Weighted clusters for a compass-type model on the simplex-decorated diamond lattice, K = (1, 1, 1)

Spins 1/2 with Pauli matrices σ = (X, Y, Z) sit on the infinite diamond lattice with every site replaced by a fully connected group of sites, one for each of its bonds. Its 3D cell has eight sites (A1 to A8), and A4(1,0,0) is A4 shifted by (1,0,0) cells. Each cell's 16 bonds form three symmetry classes:
class 1, K₁ = 1: x-bonds A1–A2, A1–A7, A2–A5, A3–A4, A3–A6, A4–A8, A5–A7, A6–A8 (making squares)
class 2, K₂ = 1: y-bonds A1–A5, A2–A7, A3–A8, A4–A6 (making dimers)
class 3, K₃ = 1: z-bonds A1–A3, A2–A4(1,0,0), A5–A8(0,1,0), A6–A7(0,0,1) (making dimers)
H = Σ K σᵞᵢσᵞⱼ counts each bond once. Here γ is the bond's own axis. Bound the ground-state energy per site, e.

Bounds are rounded outwards (lower ones down, upper ones up). Gaps and percentages come from the printed numbers.

Let k₁, k₂, k₃ be the means of ⟨σᵞσᵞ⟩ over each class. Then e = k₁ + 0.5 k₂ + 0.5 k₃. A site's half of its bonds splits by axis into anticommuting sums, with norms (1, 0.5, 0.5) at A1. Their squares add, so e ≥ −√(1² + 0.5² + 0.5²) ≥ −1.2248.

Any state bounds e from above. These repeat a unit along the given cell vectors, perhaps with commuting or disjoint gates on top, so that interval arithmetic can evaluate them on the infinite lattice.
optimized unit | repeated by | e ≤
eight unentangled spins | (1,0,0) (0,1,0) (0,0,1) | −1 + 10⁻⁶
eight spins with 16 commuting gates exp(−iθSᶻSᶻ), one a bond, in local axes | (1,0,0) (0,1,0) (0,0,1) | −1.1211
one 16-site cluster | (1,0,0) (0,1,2) (0,1,0) | −1.1388
one 16-site cluster joined by four 4-site gates | (1,0,1) (1,−1,−1) (0,1,0) | −1.1690

For Anderson's cluster bound, spread one cell's total couplings, 8 for k₁, 4 for k₂ and 4 for k₃, over the matching terms in a cluster, to make an operator W. Averaged over its symmetry copies, ⟨W⟩ = 8e in the ground state, so e ≥ λ/8 for its lowest eigenvalue λ. The weights can be tuned, and other terms added with weights that cancel over equivalent places, since neither changes that average. These are five of 38 clusters tried with tuned weights, each the best trade-off of bound and simplicity in its size range, except III, picked as a weaker contrast:
I, a class-1 bond with its four neighbours: A1, A2, A5, A7, A3, A4(1,0,0)
II, a tetrahedron with its four neighbours: A1, A2, A5, A7, A3, A4(1,0,0), A6(0,0,−1), A8(0,1,0)
III, a class-2 bond with two of its four neighbours and six further sites: A1, A5, A3, A8(0,1,0), A8, A3(0,1,0), A4, A6, A4(0,1,0), A6(0,1,0)
IV, A1 with its four neighbours and six further sites: A1, A3, A5, A8, A8(0,1,0), A2, A7, A4, A6, A4(1,0,0), A6(0,0,−1)
V, a class-3 bond with its six neighbours and six further sites: A1, A3, A5, A8, A5(0,−1,0), A8(0,1,0), A2, A4, A6, A7, A2(−1,0,0), A4(1,0,0), A6(0,0,−1), A7(0,0,1)

The table has certified lower bounds on e, with the number of free weights in brackets. The gap is from a row's best bound to the best trial state's energy, relative to that energy's magnitude, 1.1690.
cluster | sites | bonds by class | equal weights | tuned weights | added pair terms | added four-site terms | gap | seconds
I | 6 | 4+2+2 | −1.2290 | −1.1995 (2) | −1.1995 (9) | −1.1995 (48) | 2.6% | 0.4
II | 8 | 4+2+4 | −1.1995 | none free | none free | none free | 2.6% | 0.2
III | 10 | 8+5+2 | −1.3344 | −1.2248 (3) | −1.1793 (12) | not run | 0.88% | 2
IV | 11 | 8+4+4 | −1.2353 | −1.1875 (8) | −1.1772 (54) | not run | 0.70% | 9
V | 14 | 8+4+7 | −1.1937 | −1.1859 (4) | −1.1768 (33) | not run | 0.67% | 23
On V, tuned weights close 32% of the gap from −1.1937 and added pair terms 37%.

Number the sites of IV from 1 to 11. Each row's terms share its weight evenly.
for | terms | equal weight | mean in a ground state of that W | tuned weight
k₁ | 1–6, 1–7 | 2 | −0.731 | 3.9
k₁ | 2–8, 2–9 | 2 | −0.867 | 0.6
k₁ | 3–6, 3–7 | 2 | −0.686 | 3.5
k₁ | 4–8, 4–9 | 2 | −0.894 | 0
k₂ | 1–3 | 1 | −0.489 | 1.5
k₂ | 2–4 | 1 | −0.433 | 0.3
k₂ | 6–7 | 1 | −0.356 | 2.2
k₂ | 8–9 | 1 | −0.447 | 0
k₃ | 1–2 | 1 | −0.238 | 1.2
k₃ | 3–5 | 1 | −0.449 | 1
k₃ | 6–10, 7–11 | 2 | −0.556 | 1.8
Equal weights let k₁ be −0.894 on 4–8 but −0.686 on the equivalent 3–6. Tuning gives these two terms the weights 0 and 1.8, and both means become −0.826 in a mixture of the tuned W's lowest states. With these rounded weights, interval Cholesky factorization proves W ≥ −9.5005, so e ≥ −1.1876. The table's −1.1875 comes from a separate certificate, with the weights tuned to seven decimals.

That optimum still tells apart operators that the lattice makes equivalent. Added terms equalize the set below, the best of up to four tried, using one of the 46 further free weights.
added terms | mean beforehand | weight
Z₂Z₅ | 0.256 | −0.1
Z₁₀Z₁₁ | 1.000 | 0.1
The eleven earlier weights are now 3.9, 0.7, 3.4, 0, 1.9, 0.4, 1.7, 0, 1.2, 0.9, 1.9. With this rounding, W ≥ −9.4432, so e ≥ −1.1804, a gain of 0.0072. The table's −1.1772 comes from a separate certificate, with all 54 free weights tuned to seven decimals.

The best lower bound is the table's entry for V with added pair terms, whose certificate isn't printed. So −1.1768 ≤ e ≤ −1.1690, which is 0.1690 to 0.1768 below the unentangled state's −1. Diagonalizing 16 sites with periods (1,0,1) (1,−1,−1) (0,1,0) gives an uncertified −1.1857, which the lower bound rules out for the infinite lattice.
uncertified mean | optimum of cluster V | best trial state | difference × coefficient in e
k₁ | −0.8409 | −0.8609 | −0.0200
k₂ | −0.4303 | −0.4175 | 0.0064
k₃ | −0.2415 | −0.1989 | 0.0213
The last column adds up to 0.0077, which differs from cluster V's gap of 0.0078 owing to rounding.

Retuning cluster IV, without added terms, at other values of K₂ gives these bounds, beside its uncertified means:
K₂ | e ≥ | k₁ | k₂ | k₃
0.25 | −1.0745 | −0.92 | −0.14 | −0.28
0.5 | −1.0996 | −0.89 | −0.26 | −0.29
0.75 | −1.1379 | −0.86 | −0.35 | −0.29
1.25 | −1.2471 | −0.79 | −0.51 | −0.28
1.5 | −1.3153 | −0.75 | −0.58 | −0.27
2 | −1.4732 | −0.67 | −0.68 | −0.24
Used as a trial state at another K₂, the original ground state has energy e + (0.5 k₂)(K₂ − 1), which can't be below that row's bound. Since e ≤ −1.1690, K₂ = 1.5 gives k₂ ≥ (−1.3153 + 1.1690)/0.25 ≥ −0.586 and K₂ = 0.5 gives k₂ ≤ (−1.0996 + 1.1690)/(−0.25) ≤ −0.277.